The electron repulsion of HSO⁻ from density matrices under an energy cap

HSO⁻ lies in the yz plane, with z pointing from S to O and H on the +y side. It has S–H = 1.44 Å, S–O = 1.61 Å and ∠HSO = 109°. Ĥ is the Coulomb Hamiltonian of 12 electrons (14 more are frozen) in 8 orbitals: 7a′² 8a′² 2a″² 9a′² 10a′² 3a″² of Hartree–Fock (RHF) in aug-cc-pVDZ, and the 2 virtual combinations closest to the STO-3G space. Its rounded integrals define a finite-basis problem, not the continuum one. Energies are in mEh, with totals counted from E(RHF) = −472.938 Eh. The Fock levels are 7a′ −648 (65% on S), 8a′ −342 (41% on S), 2a″ −271 (62% on O), 9a′ −262 (55% on O), 10a′ −157 (65% on O), 3a″ −80 (62% on S), 11a′ 579 (51% on S) and 12a′ 661 (56% on S). Percentages are uncertified weights of orbitals on atoms and, below, of vectors in excitations i → a of the RHF determinant (only the largest are listed).

ψ is the lowest of 184 ¹A′ states (in Cs), and A is the electron repulsion, Σ1/r_ij over pairs of the 12 active electrons (in Eh). Operators are projected on these states. Enclose ⟨A⟩ in ψ by semidefinite programs over the 616 elements of the one- and two-electron density matrices, given the electron number N, the spin S and an upper bound U on the energy. Bounds are rounded outwards. Widths are taken from the printed bounds; other table entries, intermediate steps and diagnostics use unrounded values.

On the ¹A′ states, verified factorizations give A₋ = 23.41 ≤ A ≤ A₊ = 29.18. Every state has ⟨O†O⟩ ≥ 0 for O ~ aa (D), a†a† (Q) and a†a (G), and ⟨O†O + OO†⟩ ≥ 0 for aaa (T1). For O ~ a†a that keep its spin and spatial symmetry, the eigenstate ψ also obeys 16 Brillouin equations ⟨[Ĥ, O]⟩ = 0 (B) and, being the lowest, stability, ⟨[O†, [Ĥ, O]]⟩ ≥ 0 (St). So ⟨A⟩ lies between the extremes of A over all density matrices that pass these tests and have ⟨Ĥ⟩ ≤ U; no gap is needed. With U = −41.84, from full CI, verified dual solutions give these intervals, whose widths are in units of 0.0757, the distance from RHF's 24.8353 to the uncertified true 24.7596:
conditions | largest block | seconds | energy ≥ | ⟨A⟩ | width
D and occupations ≤ 2 | 24 | 0.99 | −8323 | [15.59, 27.17] | 150
DQ | 24 | 1.7 | −92 | [24.02, 25.11] | 14
DQG | 40 | 3.7 | −43.6 | [24.66, 24.85] | 2.5
DQG + B | 40 | 3.4 | −43.6 | [24.735, 24.776] | 0.54
DQG + T1 | 94 | 13 | −43.3 | [24.67, 24.84] | 2.2
DQG + T1 + B | 94 | 12 | −43.3 | [24.738, 24.774] | 0.48

B removes 78% of the DQG width. It cannot raise the energy bound, since the relaxed set is closed under orbital rotations. T1 takes the distance from that bound to U from 1.76 to 1.46, for which a square-root law predicts a width of 0.19×√(1.46/1.76) ≈ 0.17; it is 0.17. Keeping occupations between 0 and 2, DQG + B gives [24.731, 24.778] without D, [24.61, 24.84] without Q and [24.27, 24.82] without G.

On states of this N and S, with the squares O†O sorted by O's spin, the DQG certificates read, with rounded multipliers, A − 24.66 ⪰ 0.0248(U − Ĥ) + squares, whose mean in ψ includes 50% from singlet G, 24% from singlet Q and 12% from triplet G; and 24.85 − A ⪰ 0.0262(U − Ĥ) + squares, whose mean in ψ includes 53% from singlet G, 20% from singlet Q and 14% from triplet G. DQG's extreme one-electron density matrices (uncertified) differ most in:
element | at the minimum | in ψ | at the maximum
10a′–11a′ | 0.082 | 0.041 | 0.003
8a′–11a′ | −0.011 | 0.013 | 0.039
9a′–12a′ | −0.013 | 0.009 | 0.033
7a′–11a′ | −0.009 | 0.013 | 0.034
The minimum has |⟨[Ĥ, O]⟩| = 58 for the rotation of 10a′ into 11a′, and a violated doublet T1 condition, led by a(7a′) a(11a′) a(11a′). The maximum has |⟨[Ĥ, O]⟩| = 56 for the rotation of 10a′ into 11a′, and a violated doublet T1 condition, led by a(7a′) a(11a′) a(11a′).

Looser caps give these intervals, beside the extremes over genuine states under the same cap:
cap U | all ¹A′ states (uncertified) | DQG | DQG + B | DQG + B + St
none | – | [23.40, 29.18] | [24.02, 28.33] | [24.22, 26.69]
0 (RHF) | [24.35, 25.22] | [24.34, 25.23] | [24.65, 24.89] | [24.65, 24.89]
−40.7 (CISD) | [24.69, 24.83] | [24.64, 24.88] | [24.730, 24.781] | [24.730, 24.781]
−41.84 (full CI) | [24.7564, 24.7628] | [24.66, 24.85] | [24.735, 24.776] | [24.735, 24.776]

Under the RHF and CISD caps, DQG + B gives a narrower interval than perfect knowledge of which density matrices belong to states would. With no cap, B and St leave 43% of DQG's interval, and B alone 75%. The RHF value, 24.8353, is first excluded by DQG + B, and DQG + T1 + B proves that correlation in this space lowers ⟨A⟩ by 0.061 to 0.098 Eh.